The Lipkin–Meshkov–Glick model with 20 fermions: bounds from sums of squares

20 fermions occupy two 20-fold levels a distance 50 apart, in the multiplet of largest quasi-spin. They have the pair-scattering term −(S₊² + S₋²)/2, an exchange term −2 (S_x² + S_y²) and a one-body mixing −S_x. On the 21 states of S = 10, with [S_x, S_y] = iS_z,
H = −3 S_x² − S_y² − S_x + 50 S_z.
Bound the lowest eigenvalue E.

Bounds are rounded outwards (lower ones down, upper ones up). Gaps and percentages come from the printed numbers, unless stated otherwise.

A coherent state along the unit vector n has ⟨S_x²⟩ = 95 n_x² + 5, so ⟨H⟩ = −285 n_x² − 95 n_y² − 10 n_x + 500 n_z − 20. At n = (0.53, 0, −√0.7191), E ≤ −529.35. At the unrounded minimum the curvatures of ⟨H⟩/S are 17.81 and 39.89, so harmonic fluctuations would lower its −529.356 by (√39.89 − √17.81)²/4, to −530.454 (uncertified). With m the projection on the unrounded best n, the states m = 9 and 8 lie 28.8 and 59.2 above m = 10, and |⟨10|H|8⟩| ≈ 8.01. Mixing m ≥ 8 gives E ≤ −530.462, m ≥ 6 gives E ≤ −530.758, m ≥ 2 gives E ≤ −531.010 and m ≥ −6 gives E ≤ −531.085.

Berezin–Lieb. H is an integral over coherent-state projectors, which resolve the identity, of a function found by S_x → 11 n_x and S_x² → 11·11.5 n_x² − 5.5. So E is at least that function's minimum on the sphere. The function is −379.5 n_x² − 126.5 n_y² − 11 n_x + 550 n_z + 22. Adding 387.09 (n² − 1) and completing squares, E ≥ 22 − 387.09 − 5.5²/7.59 − 275²/387.09 ≥ −564.45.

Real squares. Adding 3.08 times the Casimir S_x² + S_y² + S_z² = 110 gives H + 338.8 = 0.08 S_x² + 2.08 S_y² + 3.08 S_z² − S_x + 50 S_z. Completing each square, E ≥ −338.8 − 0.5²/0.08 − 25²/3.08 ≥ −544.85. Equality would need the sharp values S_x = 6.25, S_y = 0 and S_z ≈ −8.12, against ΔS_x ΔS_y ≥ |⟨S_z⟩|/2 ≈ 4.06.

Complex squares are positive too, and bring in the commutators:
A = 0.017 S_x − 0.169 iS_y − 0.004, A†A = 0.000289 S_x² + 0.028561 S_y² − 0.000136 S_x + 0.002873 S_z + 0.000016,
B = 3.017 S_z − 0.992 iS_y + 24.9155, B†B = 0.984064 S_y² + 9.102289 S_z² − 2.992864 S_x + 150.340127 S_z + 620.78214025.
With 3.017 times the Casimir,
H + 331.87 = 0.017 S_x² + 2.017 S_y² + 3.017 S_z² − S_x + 50 S_z = A†A/0.017 + B†B/3.017 + r S_y² − 0.004²/0.017 − 24.9155²/3.017,
where r = 2.017 − 0.169²/0.017 − 0.992²/3.017 ≈ 0.011 > 0. So E ≥ −331.87 − 0.004²/0.017 − 24.9155²/3.017 ≥ −537.64.

Diagonalization gives E ≤ −531.08527, which is about 1.73 below the best coherent state's −529.356. Gaps are shares of that 1.73. The ground state's unrounded moments give ⟨A†A/0.017⟩ ≈ 3.2, ⟨B†B/3.017⟩ ≈ 3.3 and ⟨r S_y²⟩ ≈ 0.027. The harmonic estimate is too high by 36%. The best sums of squares of polynomials of degree d in the spin give these bounds, beside the (uncertified) moments of their dual solutions. Each row has its own certificate, which isn't printed, so d = 1 can beat the rounded squares above.
d | operators | E ≥ | gap | ⟨S_x²⟩ | ⟨S_y²⟩ | ⟨S_z²⟩ | ⟨S_x⟩ | ⟨S_z⟩ | time
1 | 4 | −537.62785 | 378% | 41.34 | 0.41 | 68.25 | 0.27 | −8.26 | 20 ms
2 | 9 | −531.09437 | 0.53% | 28.02 | 2.51 | 79.47 | 4.24 | −8.81 | 60 ms
3 | 16 | −531.08529 | 0.0012% | 28.00 | 2.52 | 79.48 | 4.26 | −8.81 | 0.2 s
exact | – | −531.08528 | – | 28.00 | 2.52 | 79.48 | 4.26 | −8.81 | –

For other spins, with the linear terms multiplied by S/10, the energy, that scale and each method's gap are below. The row S = 10 uses the figures above, and the others unrounded ones.
S | E ≤ | scale | Berezin–Lieb | real squares | d = 1 | d = 2
5/2 | −37.03 | 0.679 | 1491% | 408% | 264% | ≤0.01%
5 | −137.85 | 1.43 | 1222% | 420% | 250% | 0.14%
10 | −531.08 | 1.73 | 1929% | 796% | 378% | 0.53%
20 | −2088.44 | 2.15 | 3026% | 1366% | 212% | 0.37%
40 | −8287.95 | 3.56 | 3590% | 1686% | 0.22% | ≤0.01%